Is the CCSD density matrix that of any state? NaNH₂ with Na–N at 2.5 Å, (4e, 6o)

The model geometry is Cs, with these bond lengths in Å: Na–N 2.08; each N–H 1.02. Angles: H1–N–H2 103°, H1–N–Na 124°. From there Na–N is set to 2.5 Å, the pieces moving rigidly. H is the Coulomb Hamiltonian of 4 electrons in the 6 natural orbitals of a ¹A′ CASSCF/cc-pVDZ solution, with 8 inner orbitals (6 a′, 2 a″) kept full. This finite model is defined by its integrals in double precision, and its lower bounds say nothing about the continuum.

Orbitals (Cs labels; main atomic weights; outer means beyond the valence shells):
1 (a′): on N; N 2p 71%, N 2s 22%
2 (a′): σ(Na–N); N 2p 73%, N 2s 11%
3 (a′), 4 (a′): partly outer
5 (a″): σ*(N–H); H 1s 40%, N 2p 34%, non-valence 26%
6 (a′): partly outer N d

The determinant Φ with occupations |220000⟩ lies at −217.4177 hartree. E is H's lowest singlet eigenvalue, in millihartree (mEh) from there, and −E will be called the correlation energy. Which positivity conditions do the CCSD moments break, and does that take the CCSD energy below E?

Energy bounds are rounded outwards (lower ones down, upper ones up), and the Hartree–Fock, MP2, CCSD and CCSD(T) energies towards E. The bounds' gaps, and the percentages that follow, come from the printed numbers.

⟨H⟩ is linear in the one- and two-electron density matrices (the moments), so its minimum under conditions that every state obeys is a lower bound, here certified in interval arithmetic. The minimizing moments are called the optimum. With annihilators a, occupations n = a†a and their total N, ⟨B†B⟩ ≥ 0 for any linear combination B of monomials aa (D), a†a† (Q) or a†a (G). For aaa (T1) or a†aa (T2), the three-electron terms cancel in ⟨B†B + BB†⟩ ≥ 0. The moments are spin-invariant, and obey the sum rules ⟨X(N − 4)⟩ = ⟨XS_z⟩ = 0 for X = 1 or a†a.

Full CI (65 ¹A′ functions) gives a state Ψ with the leading weights |220000⟩ 0.965, |202000⟩ 0.014, |111100⟩ 0.0092, |020200⟩ 0.0066, |020020⟩ 0.0016, |200002⟩ 0.00069. Ψ proves E ≤ −59.435 and is numerically exact, so a lower bound's gap to that is its own slack. MP2, CCSD (iterated from the CISD amplitudes) and CCSD(T) are floating-point values for the same H, on the restricted Hartree–Fock solution that Φ relaxes to. Its HOMO–LUMO gap is 0.78 hartree. In mEh from Φ, it lies at −0.049, MP2 at −48.222, CCSD at −59.140 and CCSD(T) at −59.279.

The CCSD moments are symmetrized matrix elements between its left (Λ) and right states. They obey the sum rules and give its energy, but since the two states differ, squares need not be positive. Like the optima, they are uncertified. In this selection, n with no arrow counts both spins, and S is an orbital's spin.
rounded mean of | Ψ | CCSD | DQG+T1+T2 | DQG
n₁ | 1.970 | 1.971 | 1.970 | 1.968
n₂ | 1.959 | 1.959 | 1.958 | 1.954
n₃ | 0.039 | 0.038 | 0.039 | 0.042
n₄ | 0.024 | 0.023 | 0.024 | 0.026
n₅ | 0.005 | 0.005 | 0.005 | 0.005
n₆ | 0.004 | 0.004 | 0.004 | 0.005
a†₃↑a†₃↓a₂↓a₂↑ | −0.118 | −0.118 | −0.118 | −0.124
a†₄↑a†₄↓a₁↓a₁↑ | −0.082 | −0.081 | −0.082 | −0.088
a†₅↑a†₅↓a₁↓a₁↑ | −0.040 | −0.040 | −0.040 | −0.042
S₁·S₄ | −0.006 | −0.006 | −0.006 | −0.006
S₂·S₃ | −0.006 | −0.006 | −0.006 | −0.005

An eigenvalue is the least value of a condition's mean square over B with coefficients of norm 1. For the CCSD moments:
condition | eigenvalue | its operator B
D | −0.00005 | 0.80 a₄↓a₄↑ − 0.49 a₃↓a₃↑ + 0.24 a₅↓a₅↑ + 0.14 a₄↓a₃↑ − 0.14 a₄↑a₃↓ + …
Q | −0.00001 | 0.57 a†₂↑a†₂↓ − 0.52 a†₁↑a†₁↓ − 0.44 a†₁↑a†₂↓ + 0.44 a†₁↓a†₂↑ + …
G | −0.00005 | 0.79 a†₁↑a₄↓ + 0.55 a†₂↑a₃↓ − 0.19 a†₂↑a₄↓ + 0.17 a†₁↑a₃↓ + …
T1 | −0.00004 | 0.56 a₆↑a₂↓a₁↑ + 0.55 a₆↑a₂↓a₂↑ − 0.55 a₆↑a₂↑a₁↓ − 0.13 a₄↑a₂↑a₁↓ + 0.13 a₃↑a₂↓a₂↑ + …
T2 | −0.00005 | 0.45 n₃↓a₂↑ + 0.36 n₃↑a₂↑ − 0.36 a†₄↑a₃↑a₁↑ + 0.29 a†₃↓a₆↓a₂↑ + 0.26 n₄↑a₂↑ + …

CCSD violates D, for example on orbitals 1 [on N], 2 [σ(Na–N)] and 4 [partly outer]. Take B₁ = a₁↓a₁↑, B₂ = a₂↓a₂↑ and B₃ = a₄↓a₄↑.
rounded mean of | Ψ | CCSD
B₁†B₁ = n₁↑n₁↓ | 0.980004 | 0.980280
B₂†B₂ = n₂↑n₂↓ | 0.974067 | 0.974434
B₃†B₃ = n₄↑n₄↓ | 0.006978 | 0.006806
B₁†B₂ = a†₁↑a†₁↓a₂↓a₂↑ | 0.003053 | 0.003147
B₁†B₃ = a†₁↑a†₁↓a₄↓a₄↑ | −0.081831 | −0.081470
B₂†B₃ = a†₂↑a†₂↓a₄↓a₄↑ | −0.008510 | −0.008555
For B = 7B₁ + B₂ + 83B₃, the last column gives ⟨B†B⟩ = 49×0.980280 + 0.974434 + 6889×0.006806 + 14×0.003147 − 1162×0.081470 − 166×0.008555 = −0.149524, against 0.608165 in Ψ.

CCSD violates T1, for example on orbitals 1 [on N], 2 [σ(Na–N)], 3, 4 [partly outer] and 6 [partly outer N d]. Take B₁ = a₆↑a₄↑a₃↑ and B₂ = a₆↑a₂↑a₁↑ (braces are anticommutators).
rounded mean of | Ψ | CCSD
{B₁†, B₁} = n₃↑n₄↑n₆↑ + (1−n₃↑)(1−n₄↑)(1−n₆↑) = 1 − n₃↑ − n₄↑ − n₆↑ + n₃↑n₄↑ + n₃↑n₆↑ + n₄↑n₆↑ | 0.968599 | 0.968798
{B₂†, B₂} = n₁↑n₂↑n₆↑ + (1−n₁↑)(1−n₂↑)(1−n₆↑) | 0.001770 | 0.001401
{B₁†, B₂} = [n₆↑ + (1−n₆↑)]a†₃↑a†₄↑a₂↑a₁↑ = a†₃↑a†₄↑a₂↑a₁↑ | −0.037757 | −0.037048
In the last column the cross term's size exceeds the Cauchy–Schwarz limit √(0.968798×0.001401) = 0.036841. For B = B₁ + 25B₂, ⟨B†B + BB†⟩ = 0.968798 + 625×0.001401 − 50×0.037048 = −0.007977, against 0.186999 in Ψ.

The lower bounds L are:
conditions | L | gap over −E | seconds
DQ | −172.337 | 190% | 0.03
DQG | −62.313 | 4.8% | 0.06
DQG+T1 | −61.389 | 3.3% | 0.09
DQG+T1+T2 | −59.554 | 0.20% | 0.5
Each comes with an identity ⟨H⟩ − L = a sum of squares, which holds for any moments that obey the sum rules. Split by condition, the certificates found give, in mEh:
certificate | moments | D | Q | G | T1 | T2 | rounding | ⟨H⟩ − L
DQ | Ψ | 84.978 | 27.923 | – | – | – | 0.001 | 112.902
DQ | CCSD | 85.230 | 27.967 | – | – | – | 0.000 | 113.197
DQG | Ψ | 0.737 | 0.063 | 2.076 | – | – | 0.002 | 2.878
DQG | CCSD | 0.749 | 0.060 | 2.364 | – | – | 0.000 | 3.173
DQG+T1 | Ψ | 0.362 | 0.008 | 1.133 | 0.451 | – | 0.000 | 1.954
DQG+T1 | CCSD | 0.330 | 0.007 | 1.518 | 0.394 | – | 0.000 | 2.249
DQG+T1+T2 | Ψ | 0.001 | 0.000 | 0.000 | 0.002 | 0.114 | 0.002 | 0.119
DQG+T1+T2 | CCSD | 0.005 | 0.000 | 0.000 | 0.002 | 0.407 | 0.000 | 0.414

CCSD is at least 0.295 mEh above E (about 0.50% of −E), although no state has its moments. CCSD(T) is at least 0.156 mEh above E (about 0.26% of −E). MP2 is at least 11.213 mEh above E (about 19% of −E).